Freezing one spin at a time: a lower bound for a seven-site cluster with 11 bonds in the Hubbard model

The seven sites have one orbital each, and the 11 bonds are 1–2–…–7, 1–4, 2–4, 2–5, 2–7 and 4–7. The Hamiltonian is H = −t Σ hᵢⱼ + U Σ nᵢ↑nᵢ↓, where hᵢⱼ = Σσ (c†ᵢσ cⱼσ + h.c.) hops along a bond. Here t = −1 and U = 3, so energies are in units of |t|.

We bound E₀, the lowest energy of this finite lattice model with six electrons, from below using only 7×7 matrices.

Bounds are rounded outwards (lower ones down, upper ones up), unless marked “about”. Gaps and percentages come from the printed numbers.

The one-electron levels are −2.640, −1, −0.865, 0 (twice), 1 and 3.505, so six free electrons close a shell below a gap of 0.865. Minimizing the one-body part and the interaction separately gives about −9.01. From above, the best determinant found, which breaks spin symmetry with |n↑ − n↓| up to 0.78, gives −5.260 and a Lanczos vector of spin 0 over 1225 determinants gives E₀ ≤ −5.721, a correlation energy of 0.461.

Every multiplet has a state with three electrons of each spin. Write H = H↑ + H↓, where H↑ has the up spins' one-body terms and half of the interaction. The down electrons don't move in H↑ (a Falicov–Kimball model), so its minimum is found by freezing them on three sites, raising those by 1.5, and filling the lowest three levels. H↓ has the same minimum. There are 35 patterns, in 13 symmetry classes, and all were bounded in interval arithmetic in <0.01 s. These are the lowest eight and the highest two. A bond is cut if just one of its ends holds a frozen electron.

frozen on | equivalent patterns | bonds cut | moving electrons there | energy ≥
{1, 5, 7} | 2 | 8 | 0.42 | −3.6428
{1, 3, 5} | 2 | 7 | 0.44 | −3.5709
{1, 5, 6} | 4 | 5 | 0.35 | −3.5161
{1, 3, 6} | 1 | 6 | 0.17 | −3.3029
{5, 6, 7} | 1 | 4 | 0.20 | −3.1500
{1, 2, 5} | 8 | 6 | 0.67 | −3.0982
{2, 5, 7} | 2 | 7 | 0.85 | −2.9405
{1, 2, 3} | 2 | 5 | 0.29 | −2.8890
{2, 4, 5} | 2 | 7 | 0.39 | −2.7374
{2, 4, 6} | 1 | 10 | not unique | −2.4973

With {1, 5, 7} frozen, the filled levels are −2.067, −1 and −0.576, and the next is 0.656. Before rounding, the filled levels add up to the table's first energy, so E₀ ≥ 2×(−3.6428) = −7.2856. That closes 52% of the distance from −9.01 to the upper bound and leaves 339% of the correlation energy.

Nothing yet makes the frozen and the moving electrons share one density, as the two spins do at Sᶻ = 0 in any multiplet. Adding Σ wᵢ(nᵢ↑ − nᵢ↓) to H↑ and subtracting it from H↓ leaves H unchanged, and keeps the halves mirror images. A moving electron now pays wᵢ and a frozen one −wᵢ. The table gives mean densities per spin and site for the pattern above, each rounded on its own, and tuned values of w, with w₁ = 0.

equivalent sites | frozen | moving | trial state | w
1, 3 | 1/2 | 0.27 | 0.35 | 0
2, 4 | 0 | 0.72 | 0.42 | 0.28
5, 7 | 1 | 0.17 | 0.50 | 0
6 | 0 | 0.68 | 0.45 | 0.08

lowest patterns now | bonds cut | filled levels' sum ≥ | Σw over the pattern | energy ≥
{1, 2, 4} | 6 | −2.6314 | 0.56 | −3.1914
{1, 5, 7} | 8 | −3.1890 | 0 | −3.1890
{1, 5, 6} | 5 | −3.1080 | 0.08 | −3.1880
{2, 4, 5} | 7 | −2.6202 | 0.56 | −3.1802
{1, 3, 5} | 7 | −3.0903 | 0 | −3.0903
{2, 4, 6} | 10 | −2.4052 | 0.64 | −3.0452

So E₀ ≥ 2×(−3.1914) = −6.3828, and the gap shrinks by 58%, to 144% of the correlation energy. For other U and electron numbers N the same steps give:

U | N | a lowest pattern at w = 0 | bonds cut | E₀ ≥ | with tuned w | E₀ ≤ (determinant)
−4 | 6 | {2, 4, 6} | 10 | −17.812 | −17.070 | −16.428
0.5 | 6 | {1, 5, 7} | 8 | −8.631 | −8.281 | −8.248
2 | 6 | {1, 5, 7} | 8 | −7.742 | −6.795 | −6.070
4 | 6 | {1, 5, 7} | 8 | −6.906 | −6.076 | −4.764
8 | 6 | {1, 5, 6} | 5 | −6.099 | −5.300 | −3.878
16 | 6 | {1, 3, 6} | 6 | −5.689 | −4.722 | −3.608
3 | 2 | {1} | 2 | −5.096 | −4.986 | −4.825
3 | 4 | {1, 3} | 4 | −6.907 | −6.441 | −5.901
3 | 8 | {2, 5, 6, 7} | 5 | −4.290 | −3.937 | −3.264
3 | 10 | {1, 2, 4, 5, 6} | 5 | 0.809 | 1.232 | 1.786
3 | 12 | {1, 2, 3, 4, 5, 7} | 2 | 8.074 | 8.420 | 8.542